Xe²⁵⁺ with a weaker or stronger exclusion principle

Xe²⁵⁺ (copper-like xenon) has 29 electrons and a fixed nucleus, with H = Σᵢ(−½∇ᵢ² − 54/rᵢ) + W (continuum, nonrelativistic, atomic units), where W sums 1/rᵢⱼ over 406 pairs. Suppose that the electrons were fermions with g spin states: g = 2 is the real case, and g = 29 has the same lowest energy as bosons. Bound the lowest energy E(g) for g = 1, 2, 4, 5, 12 and 29.

Bounds on energies and on their ratios are rounded outwards (lower ones down, upper ones up). Gaps and percentages come from the printed numbers.

Without W, shell n holds gn² particles at −1458/n²:

g | shell populations | Σ 1/(2n²) | E(g) ≥
1 | 1, 4, 9, 15 | 63/32 | −5741
2 | 2, 8, 18, 1 | 97/32 | −8840
4 | 4, 16, 9 | 9/2 | −13122
5 | 5, 20, 4 | 47/9 | −15228
12 | 12, 17 | 65/8 | −23693
29 | 29 | 29/2 | −42282

Smearing the 29 electrons to Gaussians of width s lowers their repulsion, and their difference from a screening charge (charges q shaped like exp(−r²/a²)) has a positive Coulomb energy. Dropping that square gives Onsager's inequality W ≥ Σᵢu(rᵢ) − D, with u(r) = maxₛ[Σq erf(r/√(a² + s²))/r − 1/(√(2π)s)] and D = ΣΣqq′/√(π(a² + a′²)). That leaves independent electrons, whose lowest levels we add up. This holds for every g, with g(2l + 1) places in each level of −½∇² − 54/r + u.

For g = 1, (q, a) = (1.1, 0.038), (3.4, 0.09), (8, 0.21), (16.4, 0.47) gives D ≤ 1100.13 and, per electron, the lower bounds 1s −1327.89, 2s −258.54, 2p³ −253.43, 3s −84.41, 3p³ −81.56, 3d⁵ −75.92, 4s −36.78, 4p³ −35.33, 4d⁵ −32.52, 4f⁶ −28.62, so E(1) ≥ −3532.50 − 1100.13 ≥ −4633. Hartree–Fock for 1s 2s 2p³ 3s 3p³ 3d⁵ 4s 4p³ 4d⁵ 4f⁶ gives E(1) ≤ −4567.

For g = 2, (q, a) = (1.6, 0.027), (6, 0.079), (15.9, 0.22), (5.4, 0.4) gives D ≤ 1753.13 (the unrounded sum of self-energies near 37.8, 182, 458, 29.1 and cross terms near 130, 130, 24.3, 461, 89.7, 212) and, per electron, the lower bounds 1s² −1258.81, 2s² −219.68, 2p⁶ −209.88, 3s² −68.21, 3p⁶ −63.91, 3d¹⁰ −55.77, 4s −31.68, so E(2) ≥ −5325.52 − 1753.13 ≥ −7079. Hartree–Fock for [Ar] 3d¹⁰ 4s gives E(2) ≤ −6937.

For g = 4, (q, a) = (2.2, 0.02), (2.8, 0.044), (13, 0.099), (10.9, 0.29) gives D ≤ 2586.83 and, per electron, the lower bounds 1s⁴ −1167.89, 2s⁴ −186.93, 2p¹² −170.69, 3s⁴ −60.83, 3p⁵ −55.67, so E(4) ≥ −7989.23 − 2586.83 ≥ −10577. Hartree–Fock for 1s⁴ 2s⁴ 2p¹² 3s⁴ 3p⁵ gives E(4) ≤ −10319.

For g = 5, (q, a) = (2.7, 0.019), (2.8, 0.043), (16.6, 0.1), (6.9, 0.28) gives D ≤ 3139.65 and, per electron, the lower bounds 1s⁵ −1125.92, 2s⁵ −170.01, 2p¹⁵ −151.38, 3s⁴ −56.74, so E(5) ≥ −8977.31 − 3139.65 ≥ −12117. Hartree–Fock for 1s⁵ 2s⁵ 2p¹⁵ 3s⁴ gives E(5) ≤ −11795.

For g = 12, (q, a) = (3.2, 0.014), (7.5, 0.029), (9.4, 0.096), (8.9, 0.16) gives D ≤ 4783.59 and, per electron, the lower bounds 1s¹² −988.57, 2s¹² −146.67, 2p⁵ −125.02, so E(12) ≥ −14247.98 − 4783.59 ≥ −19032. Hartree–Fock for 1s¹² 2s¹² 2p⁵ gives E(12) ≤ −18452.

For g = 29, (q, a) = (3.8, 0.012), (15.2, 0.025), (9.9, 0.049) gives D ≤ 11243.36 (the unrounded sum of self-energies near 480, 3687, 798 and cross terms near 2350, 841, 3087) and, per electron, the lower bounds 1s²⁹ −687.21, so E(29) ≥ −19929.09 − 11243.36 ≥ −31173. Hartree–Fock for 1s²⁹ gives E(29) ≤ −29849. By hand, 29 copies of exp(−ζr) with ζ = 54 − 5 × 28/16 = 45.25 give −29ζ²/2 ≤ −29689.

Each gap, split by evaluating the steps in the determinant, against its exchange and self-interaction energy X (uncertified):

g | gap | gap/upper bound's size | smearing loss | dropped square | the rest | X | gap/X
1 | 66 | 1.4% | 25 | 40 | 1 | 121 | 0.55
2 | 142 | 2.0% | 63 | 77 | 2 | 153 | 0.93
4 | 258 | 2.5% | 116 | 138 | 4 | 187 | 1.4
5 | 322 | 2.7% | 145 | 173 | 4 | 207 | 1.6
12 | 580 | 3.1% | 254 | 321 | 5 | 260 | 2.2
29 | 1324 | 4.4% | 543 | 766 | 15 | 398 | 3.3

Thomas–Fermi theory would make E proportional to g^(2/3), which ratios of the bounds can test.

g | (g/2)^(2/3) | E(g)/E(2), certified | that scaling is
1 | 0.630 | 0.645 to 0.668 | too small
4 | 1.587 | 1.457 to 1.525 | too large
5 | 1.842 | 1.666 to 1.747 | too large
12 | 3.302 | 2.606 to 2.744 | too large
29 | 5.946 | 4.216 to 4.494 | too large

So the exclusion principle costs Xe²⁵⁺ between 22770 and 24236 hartree.